Two equal rooms joined by three doors

The hard box 0 < x < 24, 0 < y < 9 has a thin hard wall at x = 12, open for 0 < y < 1, 4 < y < 6 and 7 < y < 8. Bound the lowest levels of the continuum −∇².

Bounds, including those on the lowest level's shift, are rounded outwards (lower ones down, upper ones up). Gaps and the shift come from the printed numbers.

Without the wall, the first levels are 73π²/5184 = 0.1390 and 25π²/1296 = 0.1903859. With the doors shut, the first is 25π²/1296 = 0.1903859. At energy E, the mode sin qy with q = mπ/9 has κ = √(q² − E), and with unit value at the wall and zero at both ends, its slope drops there by D = 2κ coth 12κ.

Weinstein's method lowers the levels by relaxing ψ = 0 on the wall to the single condition ∫gψ dy = 0. Take g = 1 on (1, 1.25), 3 on (1.25, 3.75), 12 on (3.75, 4), 10 on (6, 6.25), 4 on (6.25, 6.75), 6 on (6.75, 7), 3 on (8, 8.25) and 1 on (8.25, 9), so that G = ∫g sin qy dy = [cos(q) + 2 cos(5q/4) + 9 cos(15q/4) − 12 cos(4q) + 10 cos(6q) − 6 cos(25q/4) + 2 cos(27q/4) − 6 cos(7q) + 3 cos(8q) − 2 cos(33q/4) − cos(9q)]/q. At E = 0.185:

m | κ | D | G | G²/D ≤
1 | 0.251303i | −3.969 | 13.562 | −46.34
2 | 0.5499 | 1.100 | 1.590 | 2.30
3 | 0.9548 | 1.910 | 3.998 | 8.37
4 | 1.3284 | 2.657 | −2.228 | 1.87
5 | 1.6915 | 3.383 | −4.860 | 6.99
6 | 2.050 | 4.100 | 4.331 | 4.58
7 | 2.4053 | 4.811 | 1.093 | 0.25
8 | 2.759 | 5.518 | −7.470 | 10.12
9 | 3.112 | 6.224 | 1.553 | 0.39
10 | 3.464 | 6.928 | −0.483 | 0.04

The later terms add at most 8.59, for a total of at most −2.84. A negative total means that the constraint removes the one level below E, so λ₁ ≥ 0.185. From above, let ψ solve −∇²ψ = Eψ in each room. Across the doors it is piecewise linear, with 0 at the ends and 1 at 0.5, 6 at 4.5, 6 at 5, 5 at 5.5 and 2 at 7.5. Its transform is F = [4 sin(q/2) − 2 sin(q) − 12 sin(4q) + 12 sin(9q/2) + 2 sin(5q) + 8 sin(11q/2) − 10 sin(6q) − 4 sin(7q) + 8 sin(15q/2) − 4 sin(8q)]/q². At E = 0.187:

m | κ | D | F | F²D ≤
1 | 0.255251i | −6.483 | 8.868 | −509.8
2 | 0.5481 | 1.096 | −3.294 | 11.9
3 | 0.95374 | 1.9075 | −5.4713 | 57.2
4 | 1.3276 | 2.655 | 3.692 | 36.2
5 | 1.691 | 3.382 | 5.045 | 86.1
6 | 2.0493 | 4.099 | −3.949 | 64.0
7 | 2.405 | 4.810 | −1.888 | 17.2
8 | 2.759 | 5.518 | 4.381 | 106.0
10 | 3.464 | 6.928 | −0.571 | 2.3
11 | 3.8153 | 7.631 | −0.065 | 0.1

The modes that the table skips have F = 0. The later terms add at most 66.2, for a total of at most −62.6. This has the sign of ∫|∇ψ|² − Eψ², so λ₁ ≤ 0.187. With several functions of each kind the sums become matrices, whose negative eigenvalues count the levels. The first row below starts afresh, with a constant g on each piece of wall and a single hat function in each door, and later rows subdivide these, most finely near the wall's tips. Levels that the first row already fixes to within 0.05% are left out.

functions g, ψ | λ₁ | λ₃ | λ₅ | λ₁'s gap/shift | time
3, 3 | 0.1833 to 0.1872 | 0.366 to 0.383 | 0.5531 to 0.5549 | 85% | 0.1 s
13, 10 | 0.18550 to 0.18615 | 0.3758 to 0.3785 | 0.5539 to 0.5544 | 14% | 0.2 s
26, 21 | 0.18573 to 0.18590 | 0.3767 to 0.3775 | 0.5540 to 0.5542 | 3.7% | 0.2 s
55, 48 | 0.185806 to 0.185821 | 0.3770 to 0.3772 | 0.5541 to 0.5542 | 0.33% | 0.6 s

The shift of λ₁ from the shut room is 0.004564 to 0.004580, and the table divides by the first. This shift is also the splitting from the lowest odd state, since that ignores the doors.